The Neumann gap of a polyomino of 17 squares

· · · A · · · ·
· B C D E F G H
· I J K L · · ·
M N O P · · · ·
· · · Q · · · ·

With ∂ψ/∂n = 0 on the boundary of these 17 unit squares, the continuum −∇² has λ₁ = 0. Bound λ₂. Does the Payne–Weinberger bound for convex regions survive?

Bounds are rounded outwards (lower ones down, upper ones up). Widths come from the printed bounds.

Let m be the mean of ψ on a square. Over adjacent pairs, Σ(m − m′)² ≤ ∫|∇ψ|², and the variance within the squares is at most ∫|∇ψ|²/π². Adding the variances between and within them gives 1/λ₂ ≤ 1/a + 1/π², where a is the gap of the squares' graph Laplacian.

Dropping BI, CJ, EL, NO and OP leaves a tree. Join every pair of squares by its path. By Cauchy–Schwarz, 17/a is at most the largest total length of the paths through one link.

link | smaller side | sizes | each side's summed distances to it | total length
DK | ABCDEFGH | 8, 9 | 14, 16 | 8×9 + 9×14 + 8×16 = 326
JK | IJMNO | 5, 12 | 7, 26 | 5×12 + 12×7 + 5×26 = 274
DE | EFGH | 4, 13 | 6, 29 | 4×13 + 13×6 + 4×29 = 246
EF | FGH | 3, 14 | 3, 42 | 3×14 + 14×3 + 3×42 = 210
IJ | IMN | 3, 14 | 3, 39 | 3×14 + 14×3 + 3×39 = 201
FG | GH | 2, 15 | 1, 56 | 2×15 + 15×1 + 2×56 = 157
IN | MN | 2, 15 | 1, 53 | 2×15 + 15×1 + 2×53 = 151
CD | BC | 2, 15 | 1, 36 | 2×15 + 15×1 + 2×36 = 117
KP | PQ | 2, 15 | 1, 35 | 2×15 + 15×1 + 2×35 = 115
GH | H | 1, 16 | 0, 71 | 16 + 71 = 87
MN | M | 1, 16 | 0, 68 | 16 + 68 = 84
BC | B | 1, 16 | 0, 51 | 16 + 51 = 67
PQ | Q | 1, 16 | 0, 50 | 16 + 50 = 66
JO | O | 1, 16 | 0, 44 | 16 + 44 = 60
AD | A | 1, 16 | 0, 38 | 16 + 38 = 54
KL | L | 1, 16 | 0, 37 | 16 + 37 = 53

So a ≥ 17/326 and λ₂ ≥ 0.0518. The full Laplacian has the diagonal (1, 2, 3, 4, 3, 2, 2, 1, 3, 4, 4, 2, 1, 3, 3, 3, 1). With 0.15 taken off it, the pivots are 0.850, 1.85, 2.31, 2.24, 2.40, 1.43, 1.15, −0.018, 2.19, 2.77, 3.70, 4.50, 0.850, 1.07, 1.01, 1.22, 0.031. Only H's is negative, so a > 0.15 and λ₂ ≥ 0.147. From above, try a bilinear ψ with these corner values:

 ·  ·  ·  0 −1  ·  ·  ·  ·
 · −6 −5 −2  1  7 14 19 21
 · −6 −5 −3  0  5 14 19 21
−8 −7 −6 −4 −1  1  ·  ·  ·
−8 −7 −6 −5 −5  ·  ·  ·  ·
 ·  ·  · −5 −5  ·  ·  ·  ·

Summed from A to Q, ∫|∇ψ|² = (22 + 6 + 40 + 60 + 196 + 394 + 150 + 24 + 12 + 30 + 60 + 120 + 6 + 6 + 16 + 60 + 0)/6 = 601/3, ∫ψ² = (16 + 1092 + 526 + 66 + 478 + 3796 + 9876 + 14412 + 1302 + 744 + 174 + 114 + 2028 + 1524 + 1000 + 534 + 900)/36 = 19291/18 and ∫ψ = −1/4. Without its mean, ψ gives λ₂ ≤ 0.187. On triangles of diameter h, Crouzeix–Raviart elements with Liu's correction, and conforming linear ones, give these lower and upper bounds:

h | edges | lower | upper | width/upper | time
1 | 115 | 0.158 | 0.186 | 15% | 10 ms
1/2 | 434 | 0.165 | 0.177 | 6.8% | 20 ms
1/4 | 1684 | 0.1687 | 0.1727 | 2.3% | 40 ms
1/8 | 6632 | 0.1698 | 0.1715 | 0.99% | 0.3 s (also bounding λ₃ to λ₆)

The farthest corners are 8 apart across and 3 in height. For a convex region, Payne and Weinberger would give λ₂ ≥ π²/73 = 0.135. Here it happens to hold, since λ₂ ≥ 0.1698.